The best shape of cluster for the t–J model on the cubic lattice of linked octahedra at n = 3/4

Spin-½ electrons move on an infinite three-dimensional lattice with sites A, B, C, D, E and F in each cell, and the operators c are projected so that no site is doubly occupied. Each cell's bonds, with the far end's cell offset in brackets, are of two types:
  α: A–B, A–C, A–E, A–F, B–C, B–D, B–F, C–D, C–E, D–E, D–F, E–F
  β: A–D(1,0,0), B–E(0,1,0), C–F(0,0,1)
Each site has five bonds.

  H = Σ_bonds [−t T_ij + J(S_i·S_j − (1/4) n_i n_j)],

with T_ij = Σ_σ (c†_iσ c_jσ + h.c.), n_i = n_i↑ + n_i↓ and S_i the spin at i. Here t = −1 and J = 1.5. There are n = 3/4 electrons per site, or 9/2 per cell, and e is the ground-state energy per site.

Which of these clusters of seven sites gives the highest lower bound on e? Sites are named by position, so B100 is site B of cell (1,0,0).
  (a) A000 B000 A010 B010 E010 E020 D100
  (b) A000 B000 D000 A100 B100 D100 D200
  (c) A000 B000 A010 B010 E010 E020 D110
  (d) A000 B000 D000 A010 E010 B100 D100
  (e) A010 B100 A110 C110 D110 E110 D210
  (f) A000 B000 C000 D000 A001 D001 F001
  (g) A000 B000 C000 D000 E000 A001 F001
  (h) A000 B000 C000 D000 E000 F001 E010
  (i) A000 B000 C000 D000 E000 F000 F001

Bounds are rounded outwards (lower ones down, upper ones up). Gaps come from the printed numbers.

Averaging a ground state over the lattice's symmetries keeps its energy and gives equivalent terms equal means. All sites are equivalent. So if a cluster operator h has the same total coefficient, for each type of term, as one cell of H − μ Σ n_i, then 6e − 4.5μ = ⟨h⟩, which is at least the lowest level λ of h over all sectors of particle number and Sᶻ. Each bound has its own best μ, and a cluster's means refer to a mixture of the lowest states of h with the right density. A cell has twelve α bonds and three β bonds, so with the sites numbered as listed, equal weights are:
cluster | bonds | shape | weight of a bond (α, β) | of a site
(a) | α 12 34 35, β 17 25 46 | path | 4, 1 | 6/7
(b) | α 12 23 45 56, β 16 47 | path | 3, 3/2 | 6/7
(c) | α 12 34 35, β 25 37 46 | tree | 4, 1 | 6/7
(d) | α 12 23 45 67, β 17 25 | tree | 3, 3/2 | 6/7
(e) | α 34 36 45 46 56, β 15 26 37 | two triangles, three dangling sites | 12/5, 1 | 6/7
(f) | α 12 13 23 24 34 57 67, β 37 | two triangles, three dangling sites | 12/7, 3 | 6/7
(g) | α 12 13 15 23 24 34 35 45 67, β 37 | four triangles, two dangling sites | 4/3, 3 | 6/7
(h) | α 12 13 15 23 24 34 35 45, β 27 36 | four triangles, two dangling sites | 3/2, 3/2 | 6/7
(i) | α 12 13 15 16 23 24 26 34 35 45 46 56, β 37 | eight triangles, one dangling site | 1, 3 | 6/7

Upper bounds come from trial states. Uncorrelated sites, filled at random, have energy −135/256. A Fermi sea with one fixed spin direction on each site in a doubled cell (a net spin of 0.04 per site, densities that differ by up to 0.63 on equivalent sites) gives e ≤ −1.2323. Separate rods holding 13/15 of the bonds, in matrix-product states of bond dimension 120, give e ≤ −1.4764. Large domains of trial states with densities 2/3 and 5/6 give e ≤ −1.4794. A gap is the distance from a lower bound to −1.4794, relative to the energy −135/256 + 1.4794 ≈ 0.9521 gained over the uncorrelated sites.

Each bound is at its best μ. N lists the particle numbers in one optimal mixture, with uncertified probabilities.
cluster | equal weights | optimized weights | gap | N | seconds
(a) | −2.7968 | −2.6500 | 123% | 4 (0.01), 5 (0.73), 6 (0.26) | 0.3
(b) | −2.6707 | −2.6225 | 120% | 5 (0.748), 6 (0.251), others (0.001) | 0.3
(c) | −2.7725 | −2.5222 | 110% | 3 (0.02), 4 (0.02), 5 (0.73), 6 (0.15), 7 (0.08) | 0.5
(d) | −2.6967 | −2.5214 | 109% | 4 (0.22), 5 (0.31), 6 (0.47) | 0.5
(e) | −2.0477 | −1.9171 | 46% | 4 (0.16), 5 (0.43), 6 (0.41) | 0.2
(f) | −2.1645 | −1.9322 | 48% | 4 (0.157), 5 (0.435), 6 (0.408) | 0.2
(g) | −2.0998 | −1.8581 | 40% | 4 (0.145), 5 (0.459), 6 (0.396) | 0.2
(h) | −1.9217 | −1.8215 | 36% | 5 (0.75), 6 (0.25) | 0.3
(i) | −1.8840 | −1.7967 | 33% | 5 (0.75), 6 (0.25) | 0.3

Cluster (i) is best either way. Here a cluster with more bonds always gives the better optimized bound. Reweighting helps (c) most, by 0.2503.

The weights of (a), at μ = −0.74, round to
  h = 1.83 T_12 + 4.85 T_34 + 5.32 T_35 + 0.18 T_17 + 1.89 T_25 + 0.93 T_46 + 1.16 S_1·S_2 + 8.06 S_3·S_4 + 8.78 S_3·S_5 + 0.24 S_1·S_7 + 2.55 S_2·S_5 + 1.71 S_4·S_6 + 0.47 n_1 n_2 − 2.97 n_3 n_4 − 2 n_3 n_5 − 0.325 n_1 n_7 − 0.63 n_2 n_5 − 0.17 n_4 n_6 − 1.16 n_1 − 1.24 n_2 + 4.28 n_3 + 1.6 n_4 + 0.68 n_5 + 0.02 n_6 + 0.26 n_7.
With 0, 1, 2, … electrons the lowest levels are about 0.00, −5.21, −9.45, −12.04, −12.578, −12.571, −12.565, −11.81. The proved minimum gives e ≥ [−12.5776 − 0.74 × 4.5]/6 ≥ −2.6513. A separate certificate, not shown, has less rounded coefficients, and its own minimum over all particle numbers gives −2.6500.

The weights of (h), at μ = −0.79, round to
  h = 2.65(T_12 + T_24)/2 + 3.3(T_13 + T_34)/2 + 2.01(T_15 + T_45)/2 + 2.31 T_23 + 1.73 T_35 + 1.64 T_27 + 1.36 T_36 + 3.43(S_1·S_2 + S_2·S_4)/2 + 6.1(S_1·S_3 + S_3·S_4)/2 + 1.74(S_1·S_5 + S_4·S_5)/2 + 4.1 S_2·S_3 + 2.63 S_3·S_5 + 1.95 S_2·S_7 + 2.55 S_3·S_6 − 0.72(n_1 n_2 + n_2 n_4)/2 − 2.1(n_1 n_3 + n_3 n_4)/2 − 0.37(n_1 n_5 + n_4 n_5)/2 − 0.4 n_2 n_3 − 0.91 n_3 n_5 − 1.625 n_2 n_7 + 0.5 n_3 n_6 + 0.62(n_1 + n_4)/2 + 1.32 n_2 + 1.77 n_3 + 0.27 n_5 − 0.5 n_6 + 1.26 n_7.
The levels are about 0.00, −2.30, −5.28, −6.38, −7.23, −7.376, −7.375, −6.74. The proved minimum gives e ≥ [−7.3756 − 0.79 × 4.5]/6 ≥ −1.8218. A separate certificate with less rounded coefficients gives −1.8215.

For (i), at μ = −0.86, h is the sum over rows of the coefficient times the average of the operators.
operators | equal share | mean at equal shares (uncertified) | optimized coefficient, rounded
T_ij on α bonds, total 12:
  T_12, T_15, T_24, T_45 | 1/3 | −0.39 | 2.88
  T_13, T_23, T_34, T_35 | 1/3 | −0.18 | 5.23
  T_16, T_26, T_46, T_56 | 1/3 | −0.37 | 3.89
S_i·S_j on α bonds, total 18:
  S_1·S_2, S_1·S_5, S_2·S_4, S_4·S_5 | 1/3 | −0.16 | 3.51
  S_1·S_3, S_2·S_3, S_3·S_4, S_3·S_5 | 1/3 | −0.01 | 11.85
  S_1·S_6, S_2·S_6, S_4·S_6, S_5·S_6 | 1/3 | −0.02 | 2.64
n_i n_j on α bonds, total −4.5:
  n_1 n_2, n_1 n_5, n_2 n_4, n_4 n_5 | 1/3 | 0.41 | −1.26
  n_1 n_3, n_2 n_3, n_3 n_4, n_3 n_5 | 1/3 | 0.60 | −2.94
  n_1 n_6, n_2 n_6, n_4 n_6, n_5 n_6 | 1/3 | 0.40 | −0.3
n_i, total 5.16:
  n_1, n_2, n_4, n_5 | 4/7 | 0.67 | 1.9
  n_3 | 1/7 | 0.92 | 3.02
  n_6 | 1/7 | 0.69 | −0.44
  n_7 | 1/7 | 0.96 | 0.68
The terms that leave no choice add 3 T_37 + 4.5 S_3·S_7 − 1.125 n_3 n_7.
The levels are about 0.00, −2.49, −4.71, −6.02, −6.53, −6.911, −6.912, −6.40. The proved minimum gives e ≥ [−6.9119 − 0.86 × 4.5]/6 ≥ −1.7970. A separate certificate with less rounded coefficients gives −1.7967. Equal weights let ⟨n_7⟩ exceed ⟨n_1⟩ by 0.29, and the optimum brings both to about 0.75.

The gap 0.3173 of (i) splits among the terms of H by the difference of their uncertified means:
term | coefficient per site | mean in the bound | in the best trial state | part of the gap
T_ij on α bonds | 2 | −0.29543 | −0.27360 | 0.0437
T_ij on β bonds | 0.5 | −0.46186 | −0.12264 | 0.1696
S_i·S_j on α bonds | 3 | −0.07424 | −0.10881 | −0.1037
n_i n_j on α bonds | −0.75 | 0.53307 | 0.53726 | −0.0031
S_i·S_j on β bonds | 0.75 | −0.34162 | −0.04878 | 0.2196
n_i n_j on β bonds | −0.1875 | 0.51271 | 0.56012 | −0.0089
These approximate parts add up to 0.3172.

Two shapes can share H, each adding its own λ. Pairing (i) with (a), (b), (c), (d), (e), (f), (g) or (h) gains nothing at this precision.

Result: −1.7967 ≤ e ≤ −1.4794, a gap of 33%. The lower bound comes from the separate certificate for cluster (i). The best single-domain mean-field energy found, −1.2323, is too high by 0.2471 to 0.5644.

With J set to zero, the optimized bounds become (a) −1.1733, (b) −1.1631, (c) −1.1628, (d) −1.1598, (e) −1.0685, (f) −1.0790, (g) −0.9709, (h) −0.9535 and (i) −0.9299, so the lead is unchanged.